Raising a lower bound a few operators at a time: 10 electrons in 7 orbitals of the hydroperoxide ion

The hydroperoxide ion (HO₂⁻, SMILES O[O-], with its heavy atoms numbered from the left). It lies in the xy plane. Bond lengths in Å: O1–O2 1.46; O1–H 0.96. We keep 10 electrons in 7 localized RHF/cc-pVDZ orbitals, and freeze the other 8. Filled in the mean field: 1 = σ(O1–H), 2 = sp(O1), 3 = σ(O1–O2), 4 = pz(O1), 5 = p(O2). Empty: 6 = σ*(O1–O2), 7 = σ*(O1–H).

Let a_p and b_p remove an up and a down electron from orbital p, and E_pq = a_p†a_q + b_p†b_q. Then H = Σ h_pq E_pq + ½ Σ (pq|rs) (E_pq E_rs − δ_qr E_ps) is defined by these rounded integrals, with h_pq = h_qp and (pq|rs) = (qp|rs) = (rs|pq). Any others are set to zero. That can drop small repulsion integrals. With that and the rounding, this H is only a model of the active space. Energies are in millihartree.
h11 = −5482, h22 = −5589, h33 = −5563, h44 = −5355, h55 = −3722, h66 = −4477, h77 = −4075, h12 = −313, h13 = −314, h15 = 47, h16 = −74, h17 = −1021, h23 = −294, h25 = −43, h26 = −85, h27 = 37, h35 = 11, h36 = −686, h37 = 38, h56 = −7, h57 = 3, h67 = 88
(11|11) = 839, (11|22) = 572, (11|33) = 540, (11|44) = 642, (11|55) = 305, (11|66) = 458, (11|77) = 707, (22|22) = 893, (22|33) = 570, (22|44) = 721, (22|55) = 303, (22|66) = 495, (22|77) = 538, (33|33) = 757, (33|44) = 607, (33|55) = 510, (33|66) = 675, (33|77) = 487, (44|44) = 772, (44|55) = 323, (44|66) = 512, (44|77) = 568, (55|55) = 757, (55|66) = 615, (55|77) = 288, (66|66) = 717, (66|77) = 419, (77|77) = 664
(12|12) = 29, (13|13) = 32, (14|14) = 57, (16|16) = 21, (17|17) = 181, (23|23) = 40, (24|24) = 104, (26|26) = 38, (27|27) = 45, (34|34) = 41, (35|35) = 21, (36|36) = 205, (37|37) = 20, (46|46) = 21, (47|47) = 26, (56|56) = 31, (67|67) = 15
(11|12) = 34, (11|13) = 36, (11|17) = 90, (11|23) = −15, (11|26) = −25, (11|27) = 59, (11|36) = 149, (11|37) = 22, (22|12) = 18, (22|13) = −15, (22|16) = −29, (22|17) = 172, (22|26) = −23, (22|27) = −42, (22|36) = 181, (22|37) = −38, (22|67) = −45, (33|13) = 44, (33|16) = 34, (33|17) = 130, (33|23) = 51, (33|26) = 49, (33|27) = −25, (33|36) = 65, (44|12) = 33, (44|13) = 27, (44|17) = 171, (44|23) = 25, (44|36) = 176, (44|67) = −15, (55|16) = 29, (55|17) = 28, (55|26) = 42, (55|36) = −163, (55|57) = 15, (66|13) = 22, (66|16) = 30, (66|17) = 105, (66|23) = 26, (66|26) = 44, (66|27) = −17, (66|36) = −52, (77|13) = 20, (77|17) = 40, (77|27) = 44, (77|36) = 128
(12|17) = 28, (12|23) = −20, (12|26) = −22, (12|27) = 25, (13|16) = 23, (13|36) = 16, (13|37) = 19, (13|67) = 16, (14|24) = 43, (14|34) = 21, (14|47) = 30, (16|37) = 15, (17|36) = 70, (23|26) = 36, (23|27) = −27, (23|36) = 19, (24|34) = 32, (24|46) = 18, (24|47) = 19, (26|27) = −24, (34|46) = 27, (35|56) = −23, (37|67) = 16

E₀ is the lowest energy of this finite-basis H for 10 electrons with total spin 0. ⟨H⟩ is linear in the moments γ_pq = ⟨E_pq⟩ and Γ(pq|rs) = ⟨E_pq E_rs⟩ − δ_qr γ_ps, the spin-free one- and two-electron reduced density matrices (RDMs). As H is real, we can take the state to be real, with γ_pq = γ_qp and Γ(pq|rs) = Γ(rs|pq) = Γ(qp|sr). Minimizing ⟨H⟩ over all values of the moments that meet a chosen set of necessary conditions is a semidefinite program, and gives a lower bound (the variational 2-RDM method, or bootstrap).

Our operators are the excitations E_pq, the triplet excitations M_pq = √6 b_p†a_q, the singlet pairs S_pq = b_q a_p + b_p a_q, the triplet pairs T_pq = √6 a_q a_p, the hole pairs S† and T†, and c_p = √2 a_p and c†. The square roots only clear fractions. Averaging a state over all directions of its spin leaves γ and Γ unchanged, so we always do so, for trial states too. Then γ and Γ determine the averages of our operators' products. Normal ordering gives
⟨E_pq†E_rs⟩ = δ_pr γ_qs + Γ(qp|rs)
⟨M_pq†M_rs⟩ = 3δ_pr γ_qs − Γ(qp|rs) − 2Γ(qs|rp)
⟨S_pq†S_rs⟩ = Γ(pr|qs) + Γ(ps|qr)

The N-representability conditions that we impose are:
- Sum rules, two for the number of electrons and one for the total spin: Σ γ_pp = 10, Σ_r Γ(pq|rr) = 9γ_pq and Σ_r Γ(pr|rq) = −3γ_pq.
- Box bounds: 0 ≤ γ_pp ≤ 2, 0 ≤ Γ(pp|qq) ≤ 4, and any other γ is within ±1 and Γ within ±2.
- ⟨A†A⟩ ≥ 0 for each single operator A above.
- The square O†O has ⟨O†O⟩ ≥ 0 for every real combination O of the operators in a chosen basis, so that their moment matrix ⟨A†B⟩ is positive semidefinite. It has a block for each type of operator, and the constant 1 counts as type E. Complete blocks give the P (S, T), Q (S†, T†) and G (E, M) conditions.

This H is small enough to diagonalize, so we do that first. To make a trial state, we take the main kets of the exact lowest state, and optimize and round their amplitudes. This trial state, which we don't normalize, gives an upper bound. In its kets, pq creates the singlet pair a_p†b_q† + a_q†b_p†, and pp creates a_p†b_p†.
ψ = 500|11 22 33 44 55⟩ − 67|11 22 44 55 66⟩ − 46|22 33 44 55 77⟩ − 18|11 22 33 44 66⟩ − 18|11 22 37 44 55⟩ − 15|11 22 33 44 57⟩ − 13|11 22 36 44 55⟩ + 13|11 26 33 44 55⟩ − 12|11 23 44 55 66⟩ − 10|11 33 44 55 66⟩ − 10|11 33 44 55 77⟩ + 9|11 22 33 44 56⟩ − 8|17 22 36 44 55⟩ − 7|11 22 33 55 77⟩ − 7|12 33 44 55 77⟩ + 7|13 22 44 55 67⟩ + 7|22 44 55 66 77⟩ − 6|11 22 33 55 66⟩ + 6|11 33 44 55 67⟩ − 6|13 22 44 55 66⟩ + 4|11 22 44 55 67⟩ − 4|11 22 44 55 77⟩ − 4|22 33 44 55 66⟩ + 3|11 22 35 44 66⟩ + 3|11 22 36 44 57⟩ − 3|11 27 33 44 55⟩ − 3|13 22 44 55 77⟩ + 3|17 22 33 44 55⟩ − 2|11 23 44 55 77⟩ − 2|11 25 33 44 66⟩ − 2|11 26 33 44 57⟩ − 2|11 26 37 44 55⟩ + 2|15 22 33 44 77⟩ + 2|17 22 33 44 66⟩ + 2|22 33 44 55 67⟩ − |17 22 44 55 66⟩ + |23 44 55 66 77⟩
Its energy is U ≈ −27739.960, and its correlation energy, counted from its first ket, is 60. The orbitals hold 1.98, 1.99, 1.96, 2.00, 1.99, 0.05 and 0.03 electrons. By the gap we mean U minus the lower bound, and by a gain or loss a rise or fall of the lower bound. We also solve with complete blocks beforehand, and use that bound and E₀ to judge our progress and decide when to stop.

We start from 49 operators, and add 14 by a quick search that, after each solve, takes the candidate with the highest estimated gain per operator. That gives this basis:
Complete blocks: S†, T†
Block E: E11, E17, E26, E36, E55, E63, E66, E71, E77
Block M: M16, M26, M37, M67, M76
The bound is then −27763.62.

At each step we look for single operators or small groups that would rule out the current minimizer, and shortlist them, mainly by cheap estimates that use ψ. We try each candidate by solving again, and keep the one that raises the bound most per operator. Those that we show or work through are picked afterwards: the winner, and a sample that favours large gains and violations. Choices are made before rounding, and ties or very near ties are broken arbitrarily. Gains, losses and computed bounds follow from the rounded gaps, so a very small gain or loss shows as zero. Moments, matrix entries, weights and other diagnostics are each rounded from unrounded values, so they can disagree in the last digits, or show as zero when small. Numbers are computed in floating point unless they are called proved. Proved bounds are rounded outwards, and the windows between them come from the printed numbers, as do percentages. By the minimizer we mean the optimal moments, taken near their analytic centre if they aren't unique.

The dual solution is a certificate: it writes ⟨H⟩ as the bound plus nonnegative terms, such as weighted squares. A term's slack is its value in ψ, so the slacks add up to the gap and show where the bound, or ψ, falls short. In a tight certificate, an operator's square can therefore have a large weight only if the operator nearly annihilates ψ. A certificate's split into squares isn't unique, so squares that we quote in different places can come from different splits. In tables, O combines the new operators, and perhaps some already in the basis, so that its square has a negative average at the minimizer.

Step 1. The gap is 23.66. We try 30 candidates, and show 9.
Terms with most slack, taking at most one from each block: the square of S22† + 0.85 S16† + 0.76 S11† + 0.63 S33† + … with weight 39 has 6; the square of E36 + 0.38 E11 − 0.35 E55 + 0.34 E77 + … with weight 312 has 3.5.
The off-diagonal moments that lower the minimizer's energy most, relative to ψ, are Γ(36|36) = −0.32 (−0.26 in ψ; coefficient 205 in ⟨H⟩, counting every term with this moment), Γ(17|17) = −0.24 (−0.18 in ψ; coefficient 181 in ⟨H⟩) and γ23 = 0.024 (0.008 in ψ; coefficient −588 in ⟨H⟩).
add | O | ⟨O†O⟩ | in ψ | gain
E16 | E16 − 0.7 E77 + 0.5 E66 | −0.13 | 0.042 | 2.18
E23 | E17 − E23 + 0.4 E66 − 0.3 E77 + 0.1 E71 | −0.0087 | 0.013 | 1.29
E27 | E27 + 0.7 E77 − 0.3 E66 | −0.034 | 0.030 | 1.72
E32 | E17 − 0.3 E32 + 0.1 E71 + 0.06 E63 | −0.0052 | 0.0047 | 1.23
E67 | E67 − 0.9 E77 + 0.7 E66 | −0.28 | 0.094 | 1.84
M17 | M67 + 0.8 M17 | −0.25 | 0.10 | 2.10
M36 | M67 + 0.5 M36 | −0.066 | 0.070 | 0.08
M66 | M67 − 0.9 M66 | −0.58 | 0.094 | 1.69
S17, S67 | S17 − 0.8 S67 | −0.12 | 0.009 | 1.16
We keep E16, which moves an electron from σ*(O1–O2) to σ(O1–H). Since E16 puts an electron into the nearly full σ(O1–H), it nearly annihilates ψ, and its square averages to only 0.0009 there. The new certificate has E16 in the square of E26 + 0.84 E16 + 0.61 E36 + 0.37 E66 + …, with weight 32, and its cross terms with E16 supply 20 of the coefficient 60 of Γ(16|66) in ⟨H⟩.

Step 2. The gap is 21.48. We try 29 candidates, and show 11.
The minimizer has Γ(22|66) = 0.14 (0.09 in ψ) and Γ(26|67) = 0.05 (0.00 in ψ; coefficient 0 in ⟨H⟩). For A = M26, B = M22 and C = M76,
⟨A†A⟩ = 3γ66 − 2Γ(22|66) − Γ(26|62) = 0.042
⟨A†B⟩ = 3γ26 − 3Γ(22|26) = −0.018, ⟨B†B⟩ = 3γ22 − 3Γ(22|22) = 0.025
⟨A†C⟩ = −Γ(26|67) − 2Γ(27|66) = −0.064, ⟨B†C⟩ = −Γ(22|67) − 2Γ(26|72) = −0.006, ⟨C†C⟩ = 3γ66 − 2Γ(66|77) − Γ(67|76) = 0.106
So O = A + 0.6B + 0.6C has ⟨O†O⟩ = −0.014, against 0.052 in ψ.
Adding M22 gains 0.33.
Other candidates:
add | O | ⟨O†O⟩ | in ψ | gain
E22 | E17 − 0.31 E55 + 0.3 E22 + 0.1 E71 + 0.06 E63 | −0.0041 | 0.0028 | 1.86
E23 | E17 − E23 + 0.4 E26 + 0.4 E66 − 0.3 E77 + 0.1 E71 | −0.012 | 0.013 | 1.05
E27 | E27 + 0.7 E77 − 0.3 E66 | −0.033 | 0.030 | 1.81
E44 | E17 − 0.31 E55 + 0.3 E44 − 0.2 E77 + 0.12 E71 + 0.05 E63 | −0.0034 | 0.0052 | 1.30
E67 | E67 − 0.8 E77 + 0.7 E66 | −0.39 | 0.086 | 0.20
E76 | E76 − 0.9 E77 + 0.7 E66 | −0.39 | 0.13 | 1.48
M23 | M26 − 0.8 M23 + 0.7 M76 | −0.045 | 0.067 | 0.85
M66 | M67 − 0.9 M66 | −0.81 | 0.094 | 0.19
M77 | M67 + 0.9 M77 | −0.81 | 0.10 | 0.13
S27, S77 | S27 + S77 | −0.093 | 0.063 | 0.62
We keep E22, which counts the electrons in sp(O1). The new certificate has E22 in the square of E17 + 0.75 E36 − 0.36 E55 + 0.24 E22 + 0.17 E63 + …, with weight 290, and its cross terms with E22 supply 130 of the coefficient 362 of Γ(22|36) in ⟨H⟩.

Step 3. The gap is 19.62. We try 29 candidates, and show 9.
Slack in each block or other part of the certificate, leaving out any that rounds to zero: single operators 0.3, E 5.3, M 3.0, S† 8.3, T† 2.7.
The minimizer has Γ(66|67) = −0.17 (0.00 in ψ; coefficient 0 in ⟨H⟩), γ66 = 0.08, γ67 = 0.00, γ77 = 0.05, Γ(66|66) = 0.04, Γ(66|77) = 0.06 and Γ(67|76) = 0.02. For O = M67 − 0.9 M66,
⟨O†O⟩ = [3γ77 − 2Γ(66|77) − Γ(67|76)] + 0.81[3γ66 − 3Γ(66|66)] − 1.8[3γ67 − 3Γ(66|67)] = 0.01 + 0.10 − 0.92 = −0.81, against 0.094 in ψ.
Adding M66 gains 0.23.
Other candidates:
add | O | ⟨O†O⟩ | in ψ | gain
E12 | E16 + 0.3 E12 − 0.03 E63 | −0.0038 | 0.0031 | 1.01
E33 | E26 + E66 − E77 − 0.65 E11 + 0.6 E33 + 0.5 E17 | −0.016 | 0.044 | 1.58
E37 | E37 − 0.6 E77 + 0.5 E66 | −0.061 | 0.041 | 1.30
E67 | E67 − 0.8 E77 + 0.7 E66 | −0.42 | 0.086 | 0.05
E72 | E17 − 0.2 E77 + 0.12 E71 + 0.05 E63 − 0.04 E72 | −0.0023 | 0.0055 | 1.12
M23 | M26 − 0.7 M23 + 0.7 M76 | −0.018 | 0.067 | 0.42
M63 | M26 + 0.9 M67 + 0.5 M76 + 0.1 M63 | −0.027 | 0.081 | 0.47
S27, S77 | S27 + S77 | −0.064 | 0.063 | 0.34
We keep E33, which counts the electrons in σ(O1–O2). The sum E33 + E66 counts the electrons in σ(O1–O2) and σ*(O1–O2) together, and that number fluctuates much less than its parts: its variance is 0.014 in ψ, against 0.077 for E33 alone. The new certificate has E33 in the square of E36 − 0.65 E17 + 0.52 E77 − 0.51 E66 − 0.25 E33 + …, with weight 158.

Step 4. The gap is 18.04. We try 29 candidates, and show 8.
(a) The minimizer has Γ(66|67) = −0.27 (0.00 in ψ; coefficient 0 in ⟨H⟩). For A = M67 and B = M66,
⟨A†A⟩ = 3γ77 − 2Γ(66|77) − Γ(67|76) = 0.00
⟨A†B⟩ = 3γ67 − 3Γ(66|67) = 0.79, ⟨B†B⟩ = 3γ66 − 3Γ(66|66) = 0.10
So O = A − 0.9B has ⟨O†O⟩ = −1.3, against 0.09 in ψ.
Adding M66 gains 0.22.
(b) The minimizer has Γ(27|77) = −0.028 (0.000 in ψ; coefficient 88 in ⟨H⟩), Γ(66|77) = 0.059 (0.00 in ψ), Γ(27|72) = −0.039 (−0.025 in ψ; coefficient 45 in ⟨H⟩), γ66 = 0.07, γ77 = 0.044, Γ(27|66) = 0.003, Γ(66|66) = 0.04 and Γ(77|77) = 0.019. For O = E27 + 0.6 E77 − 0.3 E66,
⟨O†O⟩ = [γ77 + Γ(27|72)] + 0.36[γ77 + Γ(77|77)] + 0.09[γ66 + Γ(66|66)] + 1.2Γ(27|77) − 0.6Γ(27|66) − 0.36Γ(66|77) = 0.0050 + 0.0227 + 0.0099 − 0.0336 − 0.0018 − 0.0212 = −0.0190, against 0.024 in ψ.
Adding E27 gains 1.42.
(c) The minimizer has Γ(36|36) = −0.318 (−0.26 in ψ; coefficient 205 in ⟨H⟩), Γ(26|36) = 0.09 (0.05 in ψ; coefficient 0 in ⟨H⟩), Γ(22|33) = 3.86, Γ(23|32) = −1.93, Γ(23|33) = 0.00, Γ(33|33) = 1.94 and Γ(66|66) = 0.038. For O = S66 + 0.2 S33 − 0.1 S23,
⟨O†O⟩ = 2Γ(66|66) + 0.08Γ(33|33) + 0.01[Γ(22|33) + Γ(23|32)] + 0.8Γ(36|36) − 0.4Γ(26|36) − 0.08Γ(23|33) = 0.076 + 0.155 + 0.019 − 0.254 − 0.036 + 0.000 = −0.040, against 0.032 in ψ.
Adding S23, S33 and S66 gains 0.61.
Gains from other candidates: E37 → 1.18; E57 → 0.24; E62 → 0.75; M13 → 0.28; M77 → 0.17.
We keep E27, which moves an electron from σ*(O1–H) to sp(O1). Since E27 puts an electron into the nearly full sp(O1), it nearly annihilates ψ, and its square averages to only 0.0017 there. The new certificate has E27 in the square of E27 − 0.8 E16 − 0.69 E26 + 0.56 E77 + …, with weight 47, and its cross terms with E27 supply 52 of the coefficient 88 of Γ(27|77) in ⟨H⟩.

Step 5. The gap is 16.62. We try 29 candidates, and show 7.
Terms with most slack: the square of S22† + 0.67 S11† + 0.61 S33† + 0.47 S44† + … with weight 56 has 3.4; the square of E36 + 0.45 E17 − 0.39 E55 − 0.3 E66 + … with weight 324 has 2.1; the square of M67 − 0.24 M76 + 0.2 M37 + 0.07 M16 + … with weight 16 has 1.4.
(a) The minimizer has Γ(17|17) = −0.23 (−0.18 in ψ; coefficient 181 in ⟨H⟩) and Γ(17|71) = −0.013 (−0.005 in ψ; coefficient 181 in ⟨H⟩). For A = E17, B = E71, C = E63 and D = E72,
⟨A†A⟩ = γ77 + Γ(17|71) = 0.03253
⟨A†B⟩ = Γ(17|17) = −0.2258, ⟨B†B⟩ = γ11 + Γ(17|71) = 1.959
⟨A†C⟩ = Γ(17|36) = −0.1059, ⟨B†C⟩ = Γ(17|63) = 0.029, ⟨C†C⟩ = γ33 + Γ(36|63) = 1.95
⟨A†D⟩ = Γ(17|27) = 0.066, ⟨B†D⟩ = γ12 + Γ(17|72) = 0.00, ⟨C†D⟩ = Γ(27|63) = −0.01, ⟨D†D⟩ = γ22 + Γ(27|72) = 1.95
So O = A + 0.11B + 0.05C − 0.03D has ⟨O†O⟩ = −0.0010, against 0.0020 in ψ.
Adding E72 gains 0.93.
(b) The minimizer has Γ(36|76) = −0.021 (0.009 in ψ; coefficient 0 in ⟨H⟩) and Γ(66|77) = 0.06 (0.00 in ψ). For A = M36, B = M67 and C = M63,
⟨A†A⟩ = 3γ66 − 2Γ(33|66) − Γ(36|63) = 0.11
⟨A†B⟩ = −3Γ(36|76) = 0.06, ⟨B†B⟩ = 3γ77 − 2Γ(66|77) − Γ(67|76) = 0.00
⟨A†C⟩ = −3Γ(36|36) = 0.93, ⟨B†C⟩ = 3γ37 − Γ(36|67) − 2Γ(37|66) = −0.37, ⟨C†C⟩ = 3γ33 − 2Γ(33|66) − Γ(36|63) = 5.76
So O = A − 0.9B − 0.2C has ⟨O†O⟩ = −0.27, against 0.066 in ψ.
Adding M36 and M63 gains 1.72, and separately they gain 0.14 and 0.46.
Gains from other candidates: E51 → 0.16; E76 → 0.33; M63 → 0.46; M77 → 0.15; S33 and S66 → 0.93.
We keep E72, which moves an electron from sp(O1) to σ*(O1–H).

Step 6. The gap is 15.69. We try 29 candidates, and show 11.
(a) The minimizer has Γ(36|76) = −0.023 (0.009 in ψ; coefficient 0 in ⟨H⟩) and Γ(66|77) = 0.06 (0.00 in ψ). For A = M36, B = M67 and C = M63,
⟨A†A⟩ = 3γ66 − 2Γ(33|66) − Γ(36|63) = 0.10
⟨A†B⟩ = −3Γ(36|76) = 0.07, ⟨B†B⟩ = 3γ77 − 2Γ(66|77) − Γ(67|76) = 0.00
⟨A†C⟩ = −3Γ(36|36) = 0.92, ⟨B†C⟩ = 3γ37 − Γ(36|67) − 2Γ(37|66) = −0.39, ⟨C†C⟩ = 3γ33 − 2Γ(33|66) − Γ(36|63) = 5.77
So O = A − B − 0.2C has ⟨O†O⟩ = −0.33, against 0.077 in ψ.
Adding M36 and M63 gains 1.82, and separately they gain 0.16 and 0.57.
(b) The minimizer has Γ(66|77) = 0.06 (0.00 in ψ). For A = M67 and B = M53,
⟨A†A⟩ = 3γ77 − 2Γ(66|77) − Γ(67|76) = 0.001
⟨A†B⟩ = −Γ(35|67) − 2Γ(37|65) = 0.020, ⟨B†B⟩ = 3γ33 − 2Γ(33|55) − Γ(35|53) = 0.030
So O = A − 0.5B has ⟨O†O⟩ = −0.012, against 0.072 in ψ.
Adding M53 gains 0.21.
(c) The minimizer has Γ(66|77) = 0.06 (0.00 in ψ). For A = M67 and B = M63,
⟨A†A⟩ = 3γ77 − 2Γ(66|77) − Γ(67|76) = 0.001
⟨A†B⟩ = 3γ37 − Γ(36|67) − 2Γ(37|66) = −0.39, ⟨B†B⟩ = 3γ33 − 2Γ(33|66) − Γ(36|63) = 5.77
So O = A + 0.07B has ⟨O†O⟩ = −0.025, against 0.070 in ψ.
Adding M63 gains 0.57.
Gains from other candidates: E37 → 0.82; E67 → 0.23; M27 → 0.05; M36 → 0.16; M66 → 0.17; M77 → 0.19; S33 and S66 → 0.97; S66, S67 and S77 → 0.03.
We keep M36 and M63. To see why M36 and M63 go together, note that M36|11 22 44 55 66⟩ = −M63|11 22 33 44 55⟩. These kets have amplitudes −67 and 500 in ψ, so they cancel in M36 − 0.13 M63. Its square averages to 0.0066 in ψ, against 0.11 for M36 alone. The new certificate has M63 in the square of M36 − 0.17 M67 − 0.15 M63 + 0.14 M16 + …, with weight 55, and its cross terms with M63 supply 49 of the coefficient 205 of Γ(36|36) in ⟨H⟩.

Step 7. The gap is 13.87. We try 29 candidates, and show 7.
Off the diagonal, the energy is lowered most by Γ(17|17) = −0.23 (−0.18 in ψ; coefficient 181 in ⟨H⟩), Γ(36|36) = −0.282 (−0.260 in ψ; coefficient 205 in ⟨H⟩), γ13 = 0.012 (0.006 in ψ; coefficient −628 in ⟨H⟩) and γ36 = −0.0417 (−0.0438 in ψ; coefficient −1372 in ⟨H⟩).
add | O | ⟨O†O⟩ | in ψ | gain
E37 | E37 + 0.04 E33 | −0.0076 | 0.0010 | 0.64
E62 | E26 − 0.4 E36 − 0.28 E11 + 0.25 E55 − 0.1 E63 + 0.07 E62 | −0.0042 | 0.0082 | 0.91
M61 | M36 − 0.8 M37 + 0.8 M76 − 0.15 M63 + 0.06 M61 | −0.017 | 0.11 | 0.15
M62 | M36 − 0.7 M26 − 0.2 M63 + 0.07 M62 | −0.021 | 0.025 | 0.51
M66 | M67 − 0.9 M66 | −0.42 | 0.094 | 0.08
M77 | M67 + 0.9 M77 | −0.42 | 0.10 | 0.05
S11, S77 | S77 + 0.1 S11 | −0.016 | 0.0052 | 0.15
We keep E62, which moves an electron from sp(O1) to σ*(O1–O2).

Step 8. The gap is 12.96. We try 30 candidates, and show 11.
(a) The minimizer has Γ(37|73) = −0.043 (−0.021 in ψ; coefficient 20 in ⟨H⟩). For A = E37 and B = E33,
⟨A†A⟩ = γ77 + Γ(37|73) = 0
⟨A†B⟩ = γ37 + Γ(33|37) = −0.17, ⟨B†B⟩ = γ33 + Γ(33|33) = 3.90
So O = A + 0.04B has ⟨O†O⟩ = −0.0074, against 0.0010 in ψ.
Adding E37 gains 0.63.
(b) The minimizer has Γ(17|17) = −0.224 (−0.18 in ψ; coefficient 181 in ⟨H⟩), Γ(11|11) = 1.97 and Γ(77|77) = 0.018. For O = S77 + 0.1 S11,
⟨O†O⟩ = 2Γ(77|77) + 0.02Γ(11|11) + 0.4Γ(17|17) = 0.0360 + 0.0394 − 0.0896 = −0.0142, against 0.0052 in ψ.
Adding S11 and S77 gains 0.14.
Gains from other candidates: E51 → 0.23; E57 and E67 → 0.70; E57, E67 and E76 → 0.75; E73 → 0.34; M33 → 0.34; M53 → 0.18; M66 → 0.08; M71 → 0.42; M77 → 0.04.
We keep E37, which moves an electron from σ*(O1–H) to σ(O1–O2).

Step 9. The gap is 12.33. We try 29 candidates, and show 8.
Terms with most slack: the square of S11† + 0.9 S22† + 0.75 S44† − 0.7 S13† + … with weight 38 has 2.6; the square of M67 − 0.59 M36 − 0.25 M76 + 0.2 M37 + … with weight 16 has 1.4.
(a) The minimizer has Γ(37|73) = −0.0347 (−0.021 in ψ; coefficient 20 in ⟨H⟩), Γ(37|37) = −0.107 (−0.02 in ψ; coefficient 20 in ⟨H⟩), γ33 = 1.95, γ37 = −0.076, γ77 = 0.0431, Γ(33|33) = 1.95 and Γ(33|37) = −0.081. For O = E37 + 0.06 E73 + 0.04 E33,
⟨O†O⟩ = [γ77 + Γ(37|73)] + 0.0036[γ33 + Γ(37|73)] + 0.0016[γ33 + Γ(33|33)] + 0.12Γ(37|37) + 0.08[γ37 + Γ(33|37)] + 0.0048Γ(33|37) = 0.0084 + 0.0069 + 0.0062 − 0.0128 − 0.0126 − 0.0004 = −0.0043, against 0.0058 in ψ.
Adding E73 gains 0.67.
(b) The minimizer has Γ(17|35) = 0.010 (0.002 in ψ; coefficient 0 in ⟨H⟩) and Γ(17|17) = −0.22 (−0.18 in ψ; coefficient 181 in ⟨H⟩). For A = E17, B = E53, C = E37 and D = E71,
⟨A†A⟩ = γ77 + Γ(17|71) = 0.0316
⟨A†B⟩ = Γ(17|35) = 0.0099, ⟨B†B⟩ = γ33 + Γ(35|53) = 0.0097
⟨A†C⟩ = Γ(17|73) = −0.0047, ⟨B†C⟩ = Γ(35|37) = −0.0073, ⟨C†C⟩ = γ77 + Γ(37|73) = 0.008
⟨A†D⟩ = Γ(17|17) = −0.224, ⟨B†D⟩ = Γ(17|53) = 0.000, ⟨C†D⟩ = Γ(17|37) = 0.041, ⟨D†D⟩ = γ11 + Γ(17|71) = 1.96
So O = A − B − 0.6C + 0.1D has ⟨O†O⟩ = −0.0089, against 0.010 in ψ.
Adding E53 gains 0.13.
Gains from other candidates: E61 → 0.55; M33 → 0.19; M66 → 0.08; M71 → 0.39; M77 → 0.04; S11, S36 and S77 → 0.40.
We keep E73, which moves an electron from σ(O1–O2) to σ*(O1–H).

Step 10. The gap is 11.66. We try 30 candidates, and show 11.
Slack by part: E 2.9, M 1.8, S† 5.4, T† 1.6.
(a) The minimizer has Γ(37|73) = −0.030 (−0.021 in ψ; coefficient 20 in ⟨H⟩) and Γ(37|37) = −0.08 (−0.02 in ψ; coefficient 20 in ⟨H⟩). For A = E37, B = E73, C = E33 and D = E61,
⟨A†A⟩ = γ77 + Γ(37|73) = 0.01112
⟨A†B⟩ = Γ(37|37) = −0.0848, ⟨B†B⟩ = γ33 + Γ(37|73) = 1.92
⟨A†C⟩ = γ37 + Γ(33|37) = −0.151, ⟨B†C⟩ = Γ(33|37) = −0.08, ⟨C†C⟩ = γ33 + Γ(33|33) = 3.90
⟨A†D⟩ = Γ(16|37) = −0.071, ⟨B†D⟩ = Γ(16|73) = 0.00, ⟨C†D⟩ = Γ(16|33) = −0.01, ⟨D†D⟩ = γ11 + Γ(16|61) = 1.92
So O = A + 0.05B + 0.04C + 0.04D has ⟨O†O⟩ = −0.0014, against 0.0074 in ψ.
Adding E61 gains 0.62.
(b) The minimizer has Γ(33|66) = 0.031 (0.019 in ψ) and Γ(36|36) = −0.279 (−0.260 in ψ; coefficient 205 in ⟨H⟩). For A = M36, B = M63 and C = M71,
⟨A†A⟩ = 3γ66 − 2Γ(33|66) − Γ(36|63) = 0.121
⟨A†B⟩ = −3Γ(36|36) = 0.838, ⟨B†B⟩ = 3γ33 − 2Γ(33|66) − Γ(36|63) = 5.80
⟨A†C⟩ = −2Γ(16|37) − Γ(17|36) = 0.24, ⟨B†C⟩ = −2Γ(13|67) − Γ(17|63) = 0.03, ⟨C†C⟩ = 3γ11 − 2Γ(11|77) − Γ(17|71) = 5.86
So O = A − 0.14B − 0.04C has ⟨O†O⟩ = −0.0094, against 0.010 in ψ.
Adding M71 gains 0.47.
Gains from other candidates: E67 → 0.17; M56 → 0.15; M56, M57 and M77 → 0.37; M57 → 0.06; M57 and M66 → 0.32; M65 → 0.16; M73 → 0.15; S11, S36 and S77 → 0.45; S33, S36 and S77 → 0.18.
We keep E61, which moves an electron from σ(O1–H) to σ*(O1–O2).

Step 11, showing only what we keep:
step | gap | add | O | ⟨O†O⟩ | in ψ | gain
11 | 11.04 | E76 | E77 + 0.9 E76 − 0.8 E66 | −0.084 | 0.13 | 0.46

Step 12. The gap is 10.58. We try 30 candidates, and show 5.
Gains from some candidates: the constant → 0.38; E44 → 0.38; E67 → 0.18; M57 → 0.04; S11, S33 and S77 → 0.52.
A larger group can help where its members can't. So when progress is slow, we may also add many of a block's operators at once, and repeatedly drop those that the certificate needs least. Of the groups along the way that are small enough for one step (never over 14) and keep over 15% of the gain that the pruning starts with, we take the one that gains most per operator. Blocks that are hardly violated or lack fewer than four operators are left out. A dash means that the operators added gain too little to be worth pruning, or that pruning left no such group.
block | lowest eigenvalue if complete | missing operators | gain from all | group left by pruning | its gain | per operator
E | −0.040 | 31 | 3.06 | 1, E12, E13, E21 | 1.29 | 0.32
M | −0.10 | 42 | 4.51 | M17, M71 | 1.10 | 0.55
S | −0.10 | 28 | 3.46 | S11, S33, S66, S77 | 0.94 | 0.24
We keep M17 and M71.

Steps 13 to 18, showing only what we keep:
step | gap | add | O | ⟨O†O⟩ | in ψ | gain
13 | 9.48 | 1 | (no short one found with round coefficients and a sizeable violation) | – | – | 0.38
14 | 9.10 | E13 | E13 − 0.8 E16 + 0.5 E76 − 0.04 E61 | −0.0091 | 0.017 | 0.42
15 | 8.68 | E31 | E13 − 0.5 E31 + 0.4 E76 | −0.0088 | 0.022 | 0.92
16 | 7.76 | M62 | M36 − 0.6 M26 − 0.16 M63 + 0.05 M62 | −0.010 | 0.0063 | 0.35
17 | 7.41 | E57 | E57 − 0.7 E77 + 0.5 E66 | −0.030 | 0.045 | 0.28
18 | 7.13 | E75 | (no short one found with round coefficients and a sizeable violation) | – | – | 0.35

With 20 operators added, the bound is −27746.74 and the gap is 6.78. We stop here to keep the program small.

Gains from completing one block: E → 1.43; M → 2.15; S → 2.05; T → 0.00.
Completing every block, which gives all of P, Q and G, would leave a gap of 2.767. Adding the T1 and T2 conditions as well, ⟨O†O + OO†⟩ ≥ 0 for every cubic O, would leave 0.422.

Call an orbital full if it holds over 1.5 electrons in ψ, empty if under 0.5, and otherwise half-full. This is what the bound loses when a whole class of operators is taken out of the basis, leaving aside the constant and any linear operators:
block | takes electrons from | puts them into | operators | loss
E | full | full | 6 | 14.78
E | empty | full | 7 | 79.3
E | full | empty | 7 | 66.9
E | empty | empty | 3 | 26.1
M | empty | full | 5 | 3.55
M | full | empty | 3 | 3.58
M | empty | empty | 2 | 12.26
S† | – | full, full | 15 | 3248
S† | – | empty, full | 10 | 1106
S† | – | empty, empty | 3 | 167.7
T† | – | full, full | 10 | 100.9
T† | – | empty, full | 10 | 6.61
T† | – | empty, empty | 1 | 2.61

The sum-of-squares certificate for the conditions that we chose, rounded to rational numbers and verified in exact arithmetic, proves E₀ ≥ −27746.74. These are some of its main squares:
weight | operator | slack
493 | E17 − 0.2 E77 − 0.19 E55 + 0.85 + … | 0.5
405 | E36 − 0.49 E55 − 0.44 E66 + 1.65 + … | 0.7
226 | S22† + 0.2 S12† − 0.14 S27† + 0.12 S44† + … | 0.4
137 | E26 − 0.85 E27 − 0.34 E11 − 0.29 E77 + … | 0.3
75 | M17 + 0.14 M36 − 0.1 M71 + 0.09 M37 + … | 0.2
72 | M36 − 0.14 M63 + 0.1 M16 + 0.08 M26 + … | 0.2
The sum E11 + E77 counts the electrons in σ(O1–H) and σ*(O1–H) together, and that number fluctuates much less than its parts: its variance is 0.0086 in ψ, against 0.037 for E11 alone.

With the trial state, we have proved −27746.74 ≤ E₀ ≤ −27739.96, a window of 6.78, or 11% of ψ's correlation energy. Our earlier diagonalization gave E₀ ≈ −27740.34, so the lower bound is off by 6.40 and the upper by 0.38.